Is there a gap in a qubit chain with the moves 001 ↔ 010 ↔ 100 and 101 ↔ 110?

Each site of an infinite chain has the states |0⟩, |1⟩, and H = Σhᵢ, where hᵢ acts on 3 consecutive sites as P₁ + P₂ + 2P₃, with orthogonal projectors on
P₁: 2|001⟩ − 3|010⟩ − |100⟩
P₂: |101⟩ − |110⟩
P₃: |111⟩
Bound Δ, the infimum of the positive spectrum over all finite defects and domain walls between zero-energy states.

All bounds are rounded outwards (lower ones down, upper ones up). The percentage width comes from the printed bounds, as does the percentage after “at least”, which is rounded down.

The moves conserve the count N(1). Up to period 3, the repeating pattern on which no term acts is 0.

Upper bounds. H maps a finite defect in such patterns only to other shapes and positions of it, and any positive level among these is at least Δ (z is the Bloch phase per step, tried at ±1). A search of hundreds of defects for low levels gave this example:
- …000 1 000… only hops, in steps of 1. On it 14H = 14 − 3z − 3z⁻¹ − 2z² − 2z⁻². At z = 1 this is 2/7.

On 4 sites, h₁+h₂ splits the strings on which it acts into connected classes:
0001 0010 0100 1000: [[4,−6,−2,0], [−6,13,−3,−2], [−2,−3,10,3], [0,−2,3,1]]/14, eigenvalues 0 (×2), 11/14, 17/14
0011 0101 0110 1001 1010 1100: [[4,−6,0,−2,0,0], [−6,16,−7,3,0,0], [0,−7,7,0,0,0], [−2,3,0,5,−6,−2], [0,0,0,−6,16,−4], [0,0,0,−2,−4,8]]/14, characteristic polynomial x²(196x⁴ − 784x³ + 1081x² − 594x + 110), eigenvalues 0 (×2), 0.404, 0.641, 1.36, 1.60
0111: 2
1011 1101 1110: [[1,−1,0], [−1,2,−1], [0,−1,5]]/2, characteristic polynomial 4x³ − 16x² + 15x − 2, eigenvalues 0.159, 1.18, 2.66
1111: 4

On 5 sites, h₁+h₂+h₃ has these classes:
00001 00010 00100 01000 10000: [[4,−6,−2,0,0], [−6,13,−3,−2,0], [−2,−3,14,−3,−2], [0,−2,−3,10,3], [0,0,−2,3,1]]/14, characteristic polynomial x²(7x − 8)(98x² − 182x + 75), eigenvalues 0 (×2), (13 − √19)/14, 8/7, (13 + √19)/14
the 10 strings connected to 00011: eigenvalues 0, 0.00449, 0.378, 0.470, 0.587, …
the 10 strings connected to 00111: eigenvalues 0.0332, 0.422, 0.558, 0.897, …
01111: 4
10111 11011 11101 11110: [[5,−1,0,0], [−1,2,−1,0], [0,−1,6,−1], [0,0,−1,9]]/2, characteristic polynomial (x − 3)(2x³ − 16x² + 35x − 18), eigenvalues 0.744, 2.60, 3, 4.66
11111: 6

A short certificate, checked exactly, is M = 0.4{h₁,h₂} + 0.27{h₂,h₃} + 0.22{h₃,h₄} + 0.11{h₄,h₅} + 0.65{h₁,h₃} + 0.32{h₂,h₄} + 0.03{h₃,h₅} + 0.65{h₁,h₄} + 0.35{h₂,h₅} + {h₁,h₅} + ΣᵢΣ_P aᵢ(P) g(P) Pᵢ ≥ 0, where h = Σg(P) P:
projector | g | a₁, a₂, a₃, a₄, a₅ | g − Σa
P₁ | 1 | 0.16, 0.24, 0.26, 0.13, 0.06 | 0.15
P₂ | 1 | 0.3, 0.3, 0.05, 0.1, 0.1 | 0.15
P₃ | 2 | 0.3, 0.15, 0.75, 0.6, 0.05 | 0.15
The anticommutators have total weight 1 at each distance up to 4, as in H², and farther terms commute and have products ≥ 0. So the translates of M add up to at most H² − 0.15H, and Δ ≥ 0.15.

Lower bounds. Let εₘ be the least nonzero level of m consecutive terms with open ends. Terms more than 2 apart commute, so their products are ≥ 0, and ‖h‖ ≤ 2. Squaring the block and adding its translates, as Knabe did, then gives Δ ≥ (mεₘ − 2² × 2)/(m − 2), which no length below makes positive. More flexibly, a semidefinite program makes Σᵢⱼhᵢhⱼ/(m − |i − j|) − γΣhᵢ/m + Y⊗1 − 1⊗Y ≥ 0 on the block, where Y acts on the excited states of m − 1 terms, within each class of strings that they connect. Over all translates Y cancels and only distant products are missing, so H² ≥ γH and Δ ≥ γ.
m | largest matrix | εₘ ≥ | in the class of | unknowns in Y | γ | seconds
3 | 10 | 0.00448 | 00011 | 21 | fails (≈ −0.84) | 0.03
4 | 20 | 0.00495 | 000011 | 118 | 0.253 | 0.1
5 | 35 | 0.00502 | 0000011 | 462 | 0.285714 | 0.2
6 | 70 | 0.00502 | 00000011 | – | not run | 0.02
7 | 126 | 0.00502 | 000000011 | – | not run | 0.06
8 | 252 | 0.00502 | 0000000111 | – | not run | 0.2

What mattered at m = 5. Each version of that inequality is limited by a worst block state (uncertified), whose products at distance 0, 1, … add up to about the best γ, in units of its energy. With Y = 0 it has 1, 6, 46, 9, 38% of its energy on successive terms, whereas Y forces equal shares.
version | % of its energy in the leading parts of h | products by distance | γ
Y = 0 | P₁: 79, P₂: 21 | 1.000, −0.093, −1.523, 0.004, 0.004 | none
no products beyond distance 2 | P₁: 66, P₂: 24, P₃: 10 | 1.104, −0.570, −0.319 | 0.214
full | P₁: 100 | 1.000, −0.429, −0.286, ≈0, ≈0 | 0.285714

So 0.285714 ≤ Δ ≤ 2/7, a width of under 0.001% of the upper bound. The level ε₈ ≤ 0.00503, with ≈0, ≈0, <1, 1, 6, 47, 11, 35% of its energy on successive terms, lies at least 98% below Δ: the ends put it inside the bulk gap.